Exactly solvable pieces for the mixed-spin (1, 3/2) Heisenberg model on the three-dimensional Lieb lattice

Spins 1 (A sites) and 3/2 (B sites) sit on the infinite three-dimensional Lieb lattice (a simple cubic lattice with an extra site on every bond). Its 3D cell has four sites (A, B1 to B3), and B1(0,1,0) is B1 shifted by (0,1,0) cells. Each cell's six bonds are equivalent, with J = 1: A–B1, A–B1(0,1,0), A–B2, A–B2(0,0,1), A–B3, A–B3(−1,0,0).
H = Σ J Sᵢ·Sⱼ counts each bond once, with ħ = 1. Bound the ground-state energy per site, e.

Decimal bounds are rounded outwards (lower ones down, upper ones up). Gaps and percentages come from the printed numbers.

Let c be the mean of ⟨S·S⟩ over the bonds. There are 3/2 bonds per site, so e = (3/2)c. An operator inequality on a small piece, averaged over its symmetry copies, constrains c in any state. Minimizing e under such constraints gives a lower bound. A piece's sites are numbered as listed, and a sum of spins shares its letter with its quantum number.

Single bonds allow −5/2 ≤ c ≤ 3/2 for spins 1 and 3/2, so e ≥ −15/4, with the optimum c = −5/2.

Stars.
(a) On the six-arm star {A, B1, B2, B3, B1(0,1,0), B2(0,0,1), B3(−1,0,0)}, K = S₂+…+S₇ and T = S₁+K give S₁·K = (1/2)T(T+1) − (1/2)K(K+1) − 1, with minimum −10 at (K, T) = (9, 8) (next −9 at (8, 7), then −8 at (7, 6)). Its six bonds give 6c ≥ −10, which the last optimum's −15 violates.
By (a), e = (1/4)(6c) ≥ −5/2, now at c = −5/3.

Trial states give upper bounds.
Put B1, B2 and B3 down and A up in every cell. Then 6 of 6 bonds are antiparallel, so c = −3/2 and e ≤ −9/4 = −2.25.
On each antiparallel bond, with i up and j down, now apply exp(−2iθ SˣᵢSʸⱼ), and write s = sin θ, u = cos θ. These gates commute, and a partner of spin S shortens a site's mean spin by u^(2S). Summing 2S over a site's partners gives m = 18 (A) and 4 (B1, B2, B3). With g = uᵐ⁻¹, a gated bond's ⟨S·S⟩ is multiplied by gᵢgⱼ + s(gᵢ + gⱼ):
  c = −(3/2)u²⁰ − (3/2)su³ − (3/2)su¹⁷
At s = 0.09, c ≈ −1.64218 and e ≤ −2.4632.

Each row keeps the pieces above it, except in the last column. Gaps run from the exact fractions above to the −2.4632 of the gated state, relative to its magnitude.
pieces added | inequalities kept for these pieces (the strongest for each left side) | e ≥ | gap | e ≥ from these and single bonds
single bonds | 2 | −3.7500 | 52% | −3.7500
stars | 1 | −2.5000 | 1.5% | −2.5000

So −2.5000 ≤ e ≤ −2.4632.